Randomly cut springs in a harmonic chain of linked squares: the zero-point energy

Atoms of mass 1 (A) and 2 (B) on the infinite chain of linked squares (rings ABAB, each joined to the next by a link between A sites) have one displacement x each. An A site (1/2 of all) has 2 ring bonds and 1 link bond, and a B site has 2 ring bonds. A bond costs ½K(x_i − x_j)², with K = 2 (ring) and 1 (link), and each site has a tether 2x². Independently, with probability 1/2, each link bond is removed.
Bound the quantum ground-state energy per atom, e, with ħ = 1.

Bounds and ranges, including those in percent, are rounded outwards (lower ends down, upper ends up). Gaps and other percentages come from the printed bounds.

Let ξ = 1 or 0 be the factor on a link bond's stiffness, so that ξ_k = ⟨ξᵏ⟩ = 1/2 for every k ≥ 1. With D the force-constant matrix in mass-weighted coordinates, e = ½ tr √D per atom. This is 1.230684 to 1.230685 if every ξ = 1, and 1.187156 to 1.187157 if every ξ = 0. It is jointly concave in the ξ's and, as a trace norm, jointly convex in their square roots. By Jensen's inequality, the uniform crystal with ξ = 1/2 gives e ≤ 1.2096, and that with ξ = 1/4 = ⟨√ξ⟩² gives e ≥ 1.1985. Raising one ξ lowers D^(−1/2), and with it the slope of e in any other, so e is also concave in the probability. Two pure domains thus give e ≥ 1/2 × 1.230684 + 1/2 × 1.187156 ≥ 1.2089.

At most μ₀ = 1 mode per atom can have ω > 0. The moments μ_k = tr Dᵏ per atom are sums over closed walks on the springs. Staying on one has the weight K(1/m_i + 1/m_j), and stepping to another at the same atom ±K/m (a tether is a spring with one end fixed). Using one link bond j times brings a factor ξ_j:
μ₁ = 6 + ½ξ₁ = 25/4
μ₂ = 44 + 8ξ₁ + ξ₂ = 97/2
μ₃ = 360 + 102ξ₁ + 24ξ₂ + 2ξ₃ = 424
μ₄ = 3104 + 1184ξ₁ + 400ξ₂ + 64ξ₃ + 4ξ₄ = 3930
μ₅ = 27456 + 13040ξ₁ + 5680ξ₂ + 1320ξ₃ + 160ξ₄ + 8ξ₅ = 37560

Now 2e sums ω over the modes, and μ_k sums ω²ᵏ. By Hölder's inequality, e ≤ ½√(μ₀μ₁) ≤ 1.2500 and e ≥ ½√(μ₁³/μ₂) ≥ 1.1218. Polynomials that are nonnegative for ω ≥ 0 and have no odd power beyond ω, summed over the modes, do better:
(ω − 2)²(ω − 3)²(ω² + 10ω + 31) = ω⁶ − 32ω⁴ + 583ω² − 1500ω + 1116 ≥ 0, so 3000e ≤ 1116μ₀ + 583μ₁ − 32μ₂ + μ₃, or e ≤ 1.2106.
ω(ω − 2)²(ω − 3)²(31ω³ + 310ω² + 1111ω + 1500) = 31ω⁸ − 842ω⁶ + 8623ω⁴ − 50004ω² + 54000ω ≥ 0, so 108000e ≥ 50004μ₁ − 8623μ₂ + 842μ₃ − 31μ₄, or e ≥ 1.1989.

Such polynomials with n double roots need the moments up to μ_2n, and the best roots are Gauss nodes. The moments are exact, from an expansion in the fluctuations of ξ with the listed number of terms.
n | μ_2n/μ_(2n−1) | terms | e ≥ | e ≤ | gap/upper bound | seconds from n − 1 to n
2 | 9.27 | 23 | 1.2007 | 1.2102 | 0.78% | 0.001
3 | 9.74 | 41 | 1.20789 | 1.20906 | 0.097% | 0.001
4 | 9.99 | 62 | 1.208829 | 1.208928 | 0.0082% | 0.001
5 | 10.2 | 101 | 1.208921 | 1.208924 | 0.00025% | 0.001
In all, 1.208921 ≤ e ≤ 1.208924.

The random mixture lies at most 0.00034% above two pure domains. At other probabilities, with n = 15:
probability | μ₁ | μ₂ | e ≥ | e ≤ | excess over domains
0.1 | 6.45 | 52.1 | 1.226332 | 1.226333 | at most 0.00015%
0.25 | 6.375 | 50.75 | 1.219804 | 1.219805 | 0.00008% to 0.00025%
0.75 | 6.125 | 46.25 | 1.198040 | 1.198041 | 0.00008% to 0.00026%
0.9 | 6.05 | 44.9 | 1.191510 | 1.191511 | 0.00001% to 0.00019%